Density-matrix bounds for fulminic acid (HCNO) as the orbital space grows

The model geometry is linear, with these bond lengths in Å: C–N 1.16; N–O 1.19; C–H 1.07. H(M) is the Coulomb Hamiltonian of 10 electrons in the 5 highest filled orbitals of restricted Hartree–Fock/cc-pVDZ and the first M − 5 of their MP2 natural virtual orbitals, with 6 inner orbitals (6 a₁) kept full. This finite model is defined by its integrals in double precision, and its lower bounds say nothing about the continuum.

Orbitals (C2v labels; main atomic weights; outer means beyond the valence shells):
1 (a₁): σ(C–N, N–O); O 2p 46%, O 2s 25%
2 (b₁), 3 (b₂): π(C–N, N–O); N 2p 51%, O 2p 35%
4 (b₁), 5 (b₂): mixed π; O 2p 53%, C 2p 39%
6 (b₁), 7 (b₂): π*(C–N, N–O); C 2p 44%, N 2p 41%
8 (a₁): σ*(N–O); O 2p 31%, N 2s 23%, non-valence 26%
9 (b₁), 10 (b₂): outer O pπ
11 (a₁): partly outer σ

E(M) is its lowest singlet eigenvalue, in millihartree (mEh) from the Hartree–Fock determinant Φ, at −167.6440 hartree. How tight are the lower bounds at M = 7, 8, 10 and 11, and does a bound for one space hold in the next?

Energy bounds are rounded outwards (lower ones down, upper ones up), and the tabulated MP2, CCSD and CCSD(T) energies towards E. The gaps and percentages that follow come from the printed numbers.

⟨H⟩ is linear in the one- and two-electron density matrices (the moments), so its minimum under conditions that every state obeys is a lower bound, here certified in interval arithmetic. The minimizing moments are called the optimum. With annihilators a, occupations n = a†a and their total N, ⟨B†B⟩ ≥ 0 for any linear combination B of monomials aa (D), a†a† (Q) or a†a (G). For aaa (T1) or a†aa (T2), the three-electron terms cancel in ⟨B†B + BB†⟩ ≥ 0. The moments are spin-invariant, and obey the sum rules ⟨X(N − 10)⟩ = ⟨XS_z⟩ = 0 for X = 1 or a†a.

The MP2 occupations of orbitals 6 to 11 are 0.068, 0.068, 0.020, 0.010, 0.010, 0.0076. Full CI gives the trial states Ψ, which are numerically exact.
M | determinants | totally symmetric singlet functions | distinct moments | E ≤
7 | C(7,5)² = 441 | 69 | 239 | −92.256
8 | C(8,5)² = 3,136 | 326 | 337 | −125.490
10 | C(10,5)² = 63,504 | 5,068 | 806 | −167.484
11 | C(11,5)² = 213,444 | 15,512 | 1,081 | −177.549

Lower bounds, each with its gap over the correlation energy −E(M) and its seconds:
M | DQ | DQG | DQG+T1 | DQG+T1+T2
7 | −285.6 (210%, 0.03) | −95.94 (4.0%, 0.09) | −95.36 (3.4%, 0.1) | −92.689 (0.47%, 0.7)
8 | −590 (370%, 0.04) | −134.73 (7.4%, 0.1) | −131.68 (4.9%, 0.2) | −126.422 (0.74%, 1.8)
10 | −1346 (704%, 0.4) | −185.41 (11%, 0.7) | −177.48 (6.0%, 1.5) | −168.880 (0.83%, 10)
11 | −1571 (785%, 0.5) | −201.5 (13%, 0.8) | −190.79 (7.5%, 2.0) | −178.999 (0.82%, 20)

At M = 7 (moments are uncertified), the DQG optimum violates T2, for example on orbitals 2, 3 [π(C–N, N–O)], 4, 5 [mixed π] and 6, 7 [π*(C–N, N–O)]. Take B₁ = a†₅↓a₇↑a₄↑, B₂ = a†₃↓a₇↑a₂↑ and B₃ = a†₇↓a₇↑a₆↑ (braces are anticommutators).
rounded mean of | Ψ | DQG
{B₁†, B₁} = n₄↑(1−n₅↓)n₇↑ + (1−n₄↑)n₅↓(1−n₇↑) = n₅↓ − n₄↑n₅↓ + n₄↑n₇↑ − n₅↓n₇↑ | 0.0253 | 0.0293
{B₂†, B₂} = n₂↑(1−n₃↓)n₇↑ + (1−n₂↑)n₃↓(1−n₇↑) | 0.0096 | 0.0119
{B₃†, B₃} = n₆↑n₇↑(1−n₇↓) + (1−n₆↑)(1−n₇↑)n₇↓ | 0.0133 | 0.0110
{B₁†, B₂} = [n₇↑ + (1−n₇↑)]a†₃↓a†₄↑a₅↓a₂↑ = a†₃↓a†₄↑a₅↓a₂↑ | −0.0006 | 0.0000
{B₁†, B₃} = [n₇↑ + (1−n₇↑)]a†₄↑a†₇↓a₆↑a₅↓ = a†₄↑a†₇↓a₆↑a₅↓ | −0.0153 | −0.0167
{B₂†, B₃} = [n₇↑ + (1−n₇↑)]a†₂↑a†₇↓a₆↑a₃↓ = a†₂↑a†₇↓a₆↑a₃↓ | −0.0054 | −0.0060
For B = B₁ + B₂ + 2B₃, the last column gives ⟨B†B + BB†⟩ = 0.0293 + 0.0119 + 4×0.0110 + 2×0.0000 − 4×0.0167 − 4×0.0060 = −0.0056, against 0.0041 in Ψ. Alone, this 3×3 block gives E ≥ −95.84, closing 2.7% of the gap.

At M = 8, the DQG optimum violates T1, for example on orbitals 1 [σ(C–N, N–O)], 2 [π(C–N, N–O)] and 8 [σ*(N–O)]. For B = a₈↑a₂↓a₁↑, {B†, B} = n₁↑n₂↓n₈↑ + (1−n₁↑)(1−n₂↓)(1−n₈↑) = 1 − n₁↑ − n₂↓ − n₈↑ + n₁↑n₂↓ + n₁↑n₈↑ + n₂↓n₈↑ has the mean 0.0005 in Ψ, but −0.0007 in that optimum. Alone, this inequality gives E ≥ −134.71, closing 0.2% of the gap.

At M = 8, the DQG optimum violates T2, for example on orbitals 1 [σ(C–N, N–O)], 6 [π*(C–N, N–O)] and 8 [σ*(N–O)]. For B = a†₆↓a₈↑a₁↑, {B†, B} = n₁↑(1−n₆↓)n₈↑ + (1−n₁↑)n₆↓(1−n₈↑) = n₆↓ − n₁↑n₆↓ + n₁↑n₈↑ − n₆↓n₈↑ has the mean 0.0007 in Ψ, but −0.0010 in that optimum. Alone, this inequality gives E ≥ −134.69, closing 0.4% of the gap.

At M = 10, the DQG optimum violates T2, for example on orbitals 1 [σ(C–N, N–O)], 8 [σ*(N–O)] and 9 [outer O pπ]. Take B₁ = a†₈↓a₉↓a₁↑ and B₂ = a†₉↑a₈↑a₁↑.
rounded mean of | Ψ | DQG
{B₁†, B₁} = n₁↑(1−n₈↓)n₉↓ + (1−n₁↑)n₈↓(1−n₉↓) = n₈↓ − n₁↑n₈↓ + n₁↑n₉↓ − n₈↓n₉↓ | 0.0074 | 0.0071
{B₂†, B₂} = n₁↑n₈↑(1−n₉↑) + (1−n₁↑)(1−n₈↑)n₉↑ | 0.0007 | −0.0002
{B₁†, B₂} = [n₁↑ + (1−n₁↑)]a†₉↑a†₉↓a₈↓a₈↑ = a†₉↑a†₉↓a₈↓a₈↑ | 0.0007 | 0.0024
The last column's −0.0002 for B₂ is already impossible, and the cross term makes it worse. For B = B₁ − 2B₂, ⟨B†B + BB†⟩ = 0.0071 − 4×0.0002 − 4×0.0024 = −0.0033, against 0.0074 in Ψ. Alone, this 2×2 block gives E ≥ −185.36, closing 0.3% of the gap.

The best bounds enclose the fall in E at each step. The last two columns name the first trial state that lies below the smaller space's lower bound.
step | at least | at most | undercuts DQG | undercuts DQ
7 → 8 | −92.689 − (−125.490) = 32.801 | −92.256 − (−126.422) = 34.166 | M = 8 | none here
8 → 10 | −126.422 − (−167.484) = 41.062 | −125.490 − (−168.880) = 43.39 | M = 10 | none here
10 → 11 | −168.880 − (−177.549) = 8.669 | −167.484 − (−178.999) = 11.515 | none here | none here
So a bound does not carry over: the best one for M = 7, 8 or 10 is provably false in the next space.

Floating-point approximations, and the side of E(M) on which the bounds put them:
M | MP2 | CCSD | CCSD(T)
7 | −80.8 above | −86.1 above | −91.34 above
8 | −114.8 above | −118.5 above | −125.20 above
10 | −156.1 above | −161.7 above | −166.29 above
11 | −169.4 above | −171.6 above | −176.23 above
With all 36 virtual orbitals, MP2 gives −288.5.